Closed-form bounds for an acyclic C₁₃H₁₅ non-Kekulé triradical in the Hubbard model

The molecule is C₁₃H₁₅, with the SMILES [CH2]C([CH2])=CC(C=C)=CC([CH2])=CC=C. Its 13 carbons, numbered in that order, have one π orbital each, and the 12 bonds are 1–2–3, 4–5–6–7, 8–9–10, 11–12–13, 2–4, 5–8 and 9–11. The Hamiltonian is H = −t Σ hᵢⱼ + U Σ nᵢ↑nᵢ↓, where hᵢⱼ = Σσ (c†ᵢσ cⱼσ + h.c.) hops along a bond. Here t = 1 and U = 2, so energies are in units of t.

We bracket E₀, the lowest energy of this finite lattice model with 13 π electrons, from the bond graph and its spectrum. Working figures are rounded, while bounds come from interval arithmetic.

Bounds are rounded outwards (lower ones down, upper ones up), and working figures to the nearest. Gaps and percentages come from the printed bounds, and a percentage after “at least” is rounded down.

The graph is bipartite, with the eight atoms 1, 3, 4, 6, 8, 10, 11 and 13 on one sublattice and five on the other, so by Lieb's theorem the ground state has spin 3/2. Its adjacency matrix A has three zero eigenvalues, and the others are ±x, where y = x² solves y⁵ − 12y⁴ + 52y³ − 99y² + 79y − 19 = 0. So x = 2.1581, 1.8354, 1.5005, 1.1457 and 0.6401. Dropping the repulsion gives E₀ ≥ −2Σx ≥ −14.560.

At half filling the repulsion equals Σ(nᵢ − 1)². Give each atom all of its repulsion and half of each hop. Its d neighbours act as one orbital with hopping √d/2, so that star's lowest energy is 0.5 − √(0.25 + d). With five of degree 1, five of degree 2 and three of degree 3, E₀ ≥ −5×0.6181 − 5×1.0000 − 3×1.3028 = −11.9989.

Langer and Mattis's bound splits H − 6.5 by spin, into two copies of Tσ + 0.5Σsᵢ(nᵢσ − ½), where Tσ is one spin's hopping and sᵢ = 2nᵢ,−σ − 1 = ±1 is conserved. With s the diagonal matrix of those signs, each is at least −½tr√(A² + 0.25 − 0.5(As + sA)). Changing sign on one sublattice reverses only the last term, so by concavity it can be dropped:
E₀ ≥ 6.5 − tr√(A² + 0.25) ≈ 6.5 − 2(2.2153 + 1.9023 + 1.5816 + 1.2501 + 0.8122) − 3×0.5 = −10.5230, and the certified bound is E₀ ≥ −10.523.

Counting closed walks avoids the eigenvalues. From tr A² = 24, Jensen's inequality gives E₀ ≥ 6.5 − 13√(24/13 + 0.25) ≥ −12.322. The graph has 12 bonds, 14 two-bond paths, 13 three-bond paths and three three-armed stars, so tr A⁴ = 2×12 + 4×14 = 80 and tr A⁶ = 2×12 + 12×14 + 6×13 + 12×3 = 306. The Gauss rule with these moments of y = x² has nodes at the roots of 232y² − 1029y + 472, 0.5196 and 3.9158, with weights 7.9221 and 5.0779. It can only overestimate √(y + 0.25), whose fourth derivative is negative, so E₀ ≥ −10.814, which recovers 84% of the 1.799 that Jensen lost.

For upper bounds, let the two spins fill the negative levels of −A with opposite staggered potentials ±Δ. At Δ = 0.5, with ω = √(x² + Δ²), each eigenvalue ±x contributes −x²/ω to the hopping energy and Δ/ω to the total staggered moment.

x | eigenvalues | ω | x²/ω | Δ/ω
2.1581 | 2 | 2.2153 | 2.1024 | 0.2257
1.8354 | 2 | 1.9023 | 1.7709 | 0.2628
1.5005 | 2 | 1.5816 | 1.4236 | 0.3161
1.1457 | 2 | 1.2501 | 1.0500 | 0.4000
0.6401 | 2 | 0.8122 | 0.5045 | 0.6156
0.0000 | 3 | 0.5000 | 0.0000 | 1.0000

The hopping energy is −13.7028, and the moment per atom is m = 0.51080. Each atom's double occupancy is (1 − mᵢ²)/4, and uneven moments only lower the total, so this spin-density wave's repulsion is at most 6.5(1 − m²) ≈ 4.8040, and E₀ ≤ −8.898. A self-consistent unrestricted determinant reaches −9.060, with |n↑ − n↓| = 0.74 (1, 3), 0.70 (10), 0.61 (13), 0.52 (4), 0.51 (8, 11), 0.46 (7), 0.33 (12), 0.32 (6) and 0.28 (2, 5, 9) on the atoms in brackets.

A product of singlets puts the two-electron ground state on 2–4, 5–8, 6–7, 9–11 and 12–13 (1 − √5 = −1.2361 each), and leaves one electron on each of atoms 1, 3 and 10. The other seven bonds average to zero, so E₀ ≤ −6.180.

With the unrestricted determinant, −10.523 ≤ E₀ ≤ −9.060, a gap of 16% of that state's binding energy from separate atoms. A matrix-product state of bond dimension 200 reaches −9.723, so at least 45% of that gap is on the upper side. The ground state is also a trial state at any other U′, with energy E₀ + (U′ − 2)D, where D = Σ⟨nᵢ↑nᵢ↓⟩. Langer and Mattis's bound is −14.560 at U′ = 0 and −7.474 at U′ = 4.5, so (−7.474 + 9.723)/2.5 ≤ D ≤ (−9.723 + 14.560)/2. The mean double occupancy D/13 therefore lies between 0.069 and 0.187.